Error bounds on the electric field gradient at B1 in BH₂CHCHCHCH₂

C₄H₇B is the planar all-trans zigzag BH₂–CH–CH–CH–CH₂, numbered 1 to 5 in that order. Its chain bonds lie in the yz plane at ±30° to +y, with the even atoms towards +z, and all its angles are 120°. It has B1–C2 = 1.54, C2–C3 = 1.37, C3–C4 = 1.46, C4–C5 = 1.35, B–H = 1.19 and C–H = 1.09 Å. Ĥ is the Coulomb Hamiltonian of 4 π electrons (32 more are frozen) in 5 orbitals: π₁² π₂² of Hartree–Fock (RHF) in cc-pVDZ, and the 3 virtual π combinations closest to the STO-3G space. Its rounded integrals define a finite-basis problem, not the continuum one. Energies are in mEh, with totals counted from E(RHF) = −180.192 Eh. The Fock levels are π₁ −448 (34% on C4), π₂ −329 (35% on C2), π₃ 142 (38% on B1), π₄ 291 (37% on B1) and π₅ 399. Percentages are uncertified weights of orbitals on atoms and, below, of vectors in excitations i → a of the RHF determinant (only the largest are listed).

ψ is the lowest of 50 ¹A′ states (in Cs), and A is the electric field gradient at B1, Σq(3x² − r²)/r⁵ over all other charges q, about that nucleus (in a.u.). Operators are projected on these states. Atomic orbitals are the valence STO-3G functions, projected on the active orbitals and Löwdin-orthogonalized. Enclose ⟨A⟩ in ψ from the means E, a and standard deviations σ, Δ of Ĥ, A in trial states φ: the normalized Møller–Plesset wavefunctions through a given order. A sharp floor under the second level may be used. Bounds are rounded outwards. Widths are taken from the printed bounds; other table entries, intermediate steps and diagnostics use unrounded values.

As an exception, ratios quoted in the text come from the printed numbers. Bounds on sin θ are rounded up, and the worst-case cos θ down.

The one-electron matrix of A has the rounded eigenvalues −0.978, 0.001, 0.002, 0.007, 0.018, and the nuclei and frozen electrons add 0.550. Filling the unrounded ones from either end with 2 pairs gives A₋ = −1.41 ≤ A ≤ A₊ = 0.6. Shell by shell, RHF gives 0.54982 (nuclei and frozen electrons) − 2×0.00073 (π₁) − 2×0.01498 (π₂) ≈ 0.5184. The determinant's Δ² = 2×0.0936² (π₂ → π₄) + 2×0.0828² (π₂ → π₃) + 2×0.0692² (π₂ → π₅) + 2×0.0488² (π₁ → π₄) + 2×0.0436² (π₁ → π₃) + 2×0.0362² (π₁ → π₅) ≈ 0.228², and its σ² = 188² is 16% π₁ π₂ → π₃ π₅, 11% π₂² → π₃² and 10% π₁ π₂ → π₄ π₅. The second ¹A′ level (74% π₂ → π₃), rounded down, is β = 259. A verified Cholesky factorization of Ĥ − β plus a rank-one term proves that only ψ lies below it (this step needs the whole matrix, and is not timed below).

Write ψ = φ cos θ + χ sin θ, with χ ⊥ φ. Any admixture of levels above β adds to the spread of φ's energy, so (Temple, Eckart) tan θ ≤ σ/(β − E), which for order 1 is 84.09/(259 + 38.5): at worst, sin θ = 0.273 and cos θ = 0.9620. If B ⪰ 0 has mean b in φ, Cauchy–Schwarz gives ⟨B⟩ ≥ ⟨ψ|B|φ⟩²/b ≥ (b cos θ − Δ sin θ)²/b for a positive bracket (Weinhold). Here a = 0.517 and Δ = 0.2276. For B = A + 1.41 the bracket is 1.927×0.9620 − 0.2276×0.273 = 1.792, so ⟨A⟩ ≥ −1.41 + 1.792²/1.927 ≈ 0.25. For B = 0.6 − A the bracket is 0.083×0.9620 − 0.2276×0.273 = 0.018, which adds next to nothing to A₊.

The same steps for each trial state, with the milliseconds taken to find it, give:
φ | dimension | ms | E | σ | a | Δ | sin θ ≤ | lower | upper
RHF | 1 | <0.1 | 0.0 | 188 | 0.518 | 0.228 | 0.587 | −0.36 | A₊
order 1 | 28 | 0.1 | −38.5 | 84.1 | 0.517 | 0.228 | 0.273 | 0.25 | A₊
order 2 | 50 | 0.2 | −46.4 | 41.3 | 0.518 | 0.226 | 0.134 | 0.42 | 0.57
order 3 | 50 | 0.3 | −48.2 | 21.2 | 0.520 | 0.222 | 0.0688 | 0.480 | 0.548
order 4 | 50 | 0.4 | −48.7 | 10.9 | 0.521 | 0.219 | 0.0354 | 0.503 | 0.537
order 6 | 50 | 0.5 | −48.9 | 2.78 | 0.5230 | 0.216 | 0.00902 | 0.5189 | 0.5269
order 8 | 50 | 0.7 | −48.9 | 0.679 | 0.5233 | 0.215 | 0.00221 | 0.5223 | 0.5243

The RHF value, 0.51841, is first excluded by order 6, and order 8 proves that correlation in this space raises ⟨A⟩ by 0.0038 to 0.0059 a.u. ⟨A⟩ is positive, as order 1 is the first to prove. The width at order 8 is 41% of 0.00493, the distance from RHF's 0.51841 to the uncertified true 0.52334.

Diagonalization (uncertified) gives E₀ = −48.86 and ⟨A⟩ = 0.52334, and locates the slack. For some of the trial states, the table compares the bound on sin θ that an exact E₀ would allow with the true value, and then shows what the error χ is made of and how much it changes ⟨A⟩:
φ | E − E₀ | Eckart's √((E − E₀)/(β − E₀)) | true sin θ | χ | cosine of χ and (A − a)φ | linear term, sin 2θ ⟨χ, Aφ⟩ | ⟨A⟩ − a
order 1 | 10 | 0.19 | 0.13 | 86% doubles | 0.11 | 0.0065 | 0.0062
order 2 | 2.5 | 0.090 | 0.065 | 74% doubles | 0.20 | 0.0058 | 0.0055
order 3 | 0.61 | 0.045 | 0.033 | 65% doubles | 0.25 | 0.0037 | 0.0035
order 4 | 0.15 | 0.023 | 0.016 | 60% doubles | 0.27 | 0.0020 | 0.0019
order 6 | 0.0097 | 0.0057 | 0.0043 | 62% doubles | 0.21 | 0.00038 | 0.00038

At order 2, the bound on sin θ is 2.1 times the truth: it allows for an error only 308 above E₀, while the root-mean-square excitation is 638. For order 2, (A − a)φ is 90% singles and χ mainly doubles, and taking the two as parallel overstates the linear term 5.0-fold.

With order 8's sin θ ≤ 0.00221, other observables are bounded too:
observable | range | RHF | a | Δ | lower | upper
π population of C5, the number of electrons in its atomic orbital | [0, 2] | 0.9735 | 0.9895 | 0.562 | 0.9869 | 0.9920
dipole moment μ_z, Σqz over all charges q, about the centre of nuclear charge (in D) | [−6.5, 8.2] | 0.13 | 0.231 | 2.80 | 0.218 | 0.244

Varying C3–C4, with new orbitals, order 8 gives:
C3–C4 | β − E | σ | sin θ ≤ | range | a | Δ | lower | upper
1.30 Å | 293 | 0.858 | 0.00294 | [−1.4, 0.6] | 0.5182 | 0.223 | 0.5168 | 0.5196
1.46 Å | 308 | 0.679 | 0.00221 | [−1.41, 0.6] | 0.5233 | 0.215 | 0.5223 | 0.5243
1.60 Å | 320 | 0.594 | 0.00186 | [−1.41, 0.6] | 0.5260 | 0.211 | 0.5251 | 0.5268
1.80 Å | 333 | 0.552 | 0.00166 | [−1.41, 0.6] | 0.5276 | 0.208 | 0.5269 | 0.5284

So ⟨A⟩ rises at each step from 1.30 Å to 1.80 Å.